Weighted Anderson clusters for a spin-½ Heisenberg strip with four sites, one triangle and one hexagon per cell

Each cell n ∈ ℤ has spins aₙ, bₙ, cₙ and dₙ of length ½ (ħ = 1), and

H = Σₙ [aₙ·bₙ + aₙ·dₙ + aₙ·aₙ₊₁ + bₙ·aₙ₊₁ + cₙ·bₙ₊₁ + dₙ·cₙ₊₁].

Bound the ground-state energy per cell, e, by sharing each coupling among its copies in a finite cluster, equally and then optimally.

Gaps come from the printed, rounded bounds.

If the translates of K add up to H, then e is at least K's lowest level. All bounds are verified and rounded outwards. On the consecutive sites a₁, b₁, c₁, d₁, a₂, b₂, c₂ (written a₁…c₂), equal shares give

K = (1/2) (a₁·b₁ + a₂·b₂) + a₁·d₁ + a₁·a₂ + b₁·a₂ + c₁·b₂ + d₁·c₂.

The sectors of K begin at −2.598 for total spin ½ (14 multiplets), −1.726 for 3/2 (14), −0.466 for 5/2 (6) and 1.5 for 7/2 (1). So e ≥ −2.598.

The lowest multiplet has ⟨a₁·b₁⟩ = 0.19 and ⟨a₂·b₂⟩ = −0.11. To first order, moving part of a positive coupling to a copy with a higher mean raises the level. Optimizing and rounding gives

K = a₁·b₁ + a₁·d₁ + a₁·a₂ + b₁·a₂ + c₁·b₂ + d₁·c₂.

The sectors of K begin at −2.5 for total spin ½, −1.585 for 3/2, −0.585 for 5/2 and 1.5 for 7/2. So e ≥ −2.5.

Matrix-product states of bond dimension χ give e ≤ −1.409 (χ = 2), −1.661 (χ = 4), −1.807 (χ = 8), −1.870 (χ = 16), −1.888 (χ = 32) and −1.892 (χ = 48). For 12 of the 27 clusters tried, picked by their results, the table has the lower bound with equal shares, that level's total spin, and the bound with optimized shares. A gap is the distance to −1.892 as a fraction of |e| ≈ 1.892.

cluster | spins | states | equal shares | total spin | gap | optimized | gap | time
d₁…b₃ | 7 | 128 | −2.580 | ½ | 36% | −2.5 | 32% | 0.04 s
d₁…c₃ | 8 | 256 | −2.448 | 1 | 29% | −2.367 | 25% | 0.05 s
d₁…d₃ | 9 | 512 | −2.272 | 3/2 | 20% | −2.156 | 14% | 0.04 s
a₁…b₃ | 10 | 1024 | −2.220 | 0 | 17% | −2.095 | 11% | 0.1 s
b₁…c₃ | 10 | 1024 | −2.421 | 0 | 28% | −2.174 | 15% | 0.07 s
c₁…d₃ | 10 | 1024 | −2.263 | 1 | 20% | −2.148 | 14% | 0.07 s
d₁…a₄ | 10 | 1024 | −2.228 | 0 | 18% | −2.066 | 9.2% | 0.07 s
d₁…b₄ | 11 | 2048 | −2.201 | ½ | 16% | −2.065 | 9.1% | 0.1 s
d₁…c₄ | 12 | 4096 | −2.237 | 0 | 18% | −2.055 | 8.6% | 0.5 s
d₁…d₄ | 13 | 8192 | −2.179 | ½ | 15% | −2.022 | 6.9% | 0.5 s
d₁…a₅ | 14 | 16384 | −2.092 | 0 | 11% | −1.997 | 5.5% | 1 s
a₁…b₄ | 14 | 16384 | −2.153 | 0 | 14% | −1.996 | 5.5% | 2 s

So −1.996 ≤ e ≤ −1.892. The lower bound comes from the row a₁…b₄, by a separate certificate that is not printed. Optimized, d₁…a₄ already beats the −2.092 of 14 spins with equal shares.

On a₁…b₄, the rounded shares below, listed from left to right, prove e ≥ −1.997. This cluster's −1.996 in the table above uses the shares before rounding. At the optimum, some state of the lowest level gives all copies of a term one mean. The means are uncertified.

term | copies' means at equal shares | new shares | common mean at the optimum | trial state
aₙ·bₙ | −0.14, −0.07, −0.03, −0.50 | 0.15, 0.38, 0.44, 0.03 | −0.180 | −0.165
aₙ·dₙ | −0.54, −0.30, −0.61 | 0.21, 0.66, 0.13 | −0.496 | −0.521
aₙ·aₙ₊₁ | 0.02, −0.20, −0.19 | 0.38, 0.38, 0.24 | −0.121 | −0.167
bₙ·aₙ₊₁ | −0.55, −0.15, −0.30 | 0.36, 0.27, 0.37 | −0.263 | −0.135
cₙ·bₙ₊₁ | −0.70, −0.50, −0.33 | 0.02, 0.71, 0.27 | −0.534 | −0.584
dₙ·cₙ₊₁ | −0.44, −0.58 | 0.51, 0.49 | −0.402 | −0.321

Periodic rings have the uncertified energies per cell −2.0478 for 3 cells (below [−1.996, −1.892]) and −1.8948 for 4 (inside).

With coupling J on dₙ·cₙ₊₁, the cluster a₁…c₂ has these rounded best shares. The upper bounds use χ ≤ 16.

J | equal-share bound | shares of aₙ·bₙ | e ≥ | e ≤
0.25 | −2.328 | 1, 0 | −2.264 | −1.747
0.5 | −2.380 | 1, 0 | −2.309 | −1.769
1.5 | −2.905 | 1, 0 | −2.787 | −2.092
2 | −3.246 | 1, 0 | −3.117 | −2.413